A sum of squares for a Heisenberg magnet on an infinite decorated chain of four sites per cell

Site i has spin sᵢ and spin vector Sᵢ (ħ = 1). H is the sum of h over all shifts of the site numbers by multiples of 4. Enclose the ground-state energy per cell, e₀, for
  (a) h = 5S₁·S₃ + 5S₁·S₄ + 5S₁·S₅ + 2S₂·S₃, with all spins 1/2
  (b) h = 2S₁·S₃ + 3S₁·S₄ + 2S₁·S₅ + 3S₂·S₃, with all spins 1/2
  (c) h = S₁·S₃ + S₁·S₄ + S₁·S₅ + S₂·S₃, with all spins 1/2

Bounds are rounded outwards (lower ones down, upper ones up). Percentages come from the rounded numbers as printed.

(a) The aim is to write the energy as a constant plus squares A†A, whose means cannot be negative. Write [i j] for 4Sᵢ·Sⱼ. For spins ½, [i j]² = 3 − 2[i j] and [i j][j k] + [j k][i j] = 2[i k]. H is unchanged by shifts. Average the ground state over them, and write ≃ between operators that then have equal means. Let K = 4h = 5[1 3] + 5[1 4] + 5[1 5] + 2[2 3], and take
  A₁ = 19 + [1 2] + 4[1 3] + 4[1 4] + 4[1 5]
    A₁² = 508 + 36[1 2] + 120[1 3] + 120[1 4] + 120[1 5] + 8[2 3] + 8[2 4] + 8[2 5] + 32[3 4] + 32[3 5] + 32[4 5]
  A₂ = 6 + 2[2 3] − [3 4] − [3 5]
    A₂² = 54 + 16[2 3] − 14[3 4] − 14[3 5] − 4[2 4] − 4[2 5] + 2[4 5]
Let W = A₁² + 2A₂², and compare it with the energy term by term:
operator | coefficient in W | in 24K
[1 3] | 120 | 120
[1 4] | 120 | 120
[1 5] | 120 | 120
[2 3] | 8 + 2·16 = 40 | 48
[1 2] | 36 | 0
[2 4] | 8 + 2·(−4) = 0 | 0
[2 5] | 8 + 2·(−4) = 0 | 0
[3 4] | 32 + 2·(−14) = 4 | 0
[3 5] | 32 + 2·(−14) = 4 | 0
[4 5] | 32 + 2·2 = 36 | 0
1 | 508 + 2·54 = 616 | 0
So 24K ≃ W − 616 + 8[2 3] − 36[1 2] − 4[3 4] − 4[3 5] − 36[4 5]. As ⟨W⟩ ≥ 0 and each bracket is −3 or 1, 4e₀ ≥ (−616 − 24 − 36 − 4 − 4 − 36)/24 = −30.

For an upper bound, take the state, repeated every four sites, with
  S₃ + S₄ (spin 1) and S₁ + S₂ (spin 1) coupled to spin 0, with scalar product −2
In a group of sites at its largest spin p, Sᵢ acts as sᵢ/p times the group's spin, and an inner bond gives sᵢsⱼ. A bond between separate factors of the state gives ⟨Sᵢᶻ⟩⟨Sⱼᶻ⟩. This gives ⟨h⟩ = 5·(−1/2) + 5·(−1/2) + 2·(−1/2) = −6.

Hence −7.5 ≤ e₀ ≤ −6, a gap of 25% of the trial energy's depth below the spectrum's mean (at 0). A ring of 12 sites gives −6.486 (uncertified).

(b) Average as before. Let K = 4h = 2[1 3] + 3[1 4] + 2[1 5] + 3[2 3], and take
  A₁ = 9 + [1 3] + 3[2 3]
    A₁² = 111 + 16[1 3] + 36[2 3] + 6[1 2]
  A₂ = 11 + [1 3] + 3[1 4] + 2[1 5]
    A₂² = 163 + 20[1 3] + 48[1 4] + 36[1 5] + 6[3 4] + 4[3 5] + 12[4 5]
Let W = A₁² + A₂²:
operator | in W | in 18K
[1 3] | 16 + 20 = 36 | 36
[1 4] | 48 | 54
[1 5] | 36 | 36
[2 3] | 36 | 54
[1 2] | 6 | 0
[3 4] | 6 | 0
[3 5] | 4 | 0
[4 5] | 12 | 0
1 | 111 + 163 = 274 | 0
So 18K ≃ W − 274 + 6[1 4] + 18[2 3] − 6[1 2] − 6[3 4] − 4[3 5] − 12[4 5]. Thus 4e₀ ≥ (−274 − 18 − 54 − 6 − 6 − 4 − 12)/18 = −187/9 ≥ −20.7778.

For an upper bound, take the state, repeated every four sites, with
  the singlets S₁·S₄ = S₂·S₃ = −3/4
This gives ⟨h⟩ = 3·(−3/4) + 3·(−3/4) = −9/2 = −4.5.

Hence −5.1945 ≤ e₀ ≤ −4.5, a gap of 15% of the trial energy's depth below the spectrum's mean (at 0). A ring of 12 sites gives −4.759.

(c) Average as before. Let K = 4h = [1 3] + [1 4] + [1 5] + [2 3], and take
  A₁ = 11 + [1 3] + 3[2 3]
    A₁² = 151 + 20[1 3] + 48[2 3] + 6[1 2]
  A₂ = 8 + [1 3] + 2[1 4] + 2[1 5]
    A₂² = 91 + 14[1 3] + 24[1 4] + 24[1 5] + 4[3 4] + 4[3 5] + 8[4 5]
Let W = A₁² + 2A₂²:
operator | in W | in 48K
[1 3] | 20 + 2·14 = 48 | 48
[1 4] | 2·24 = 48 | 48
[1 5] | 2·24 = 48 | 48
[2 3] | 48 | 48
[1 2] | 6 | 0
[3 4] | 2·4 = 8 | 0
[3 5] | 2·4 = 8 | 0
[4 5] | 2·8 = 16 | 0
1 | 151 + 2·91 = 333 | 0
So 48K ≃ W − 333 − 6[1 2] − 8[3 4] − 8[3 5] − 16[4 5]. Thus 4e₀ ≥ (−333 − 6 − 8 − 8 − 16)/48 = −371/48 ≥ −7.7292.

For an upper bound, take the state, repeated every four sites, with
  the singlets S₁·S₄ = S₂·S₃ = −3/4
This gives ⟨h⟩ = −3/4 − 3/4 = −3/2 = −1.5.

Hence −1.9323 ≤ e₀ ≤ −1.5, a gap of 29% of the trial energy's depth below the spectrum's mean (at 0). A ring of 12 sites gives −1.691.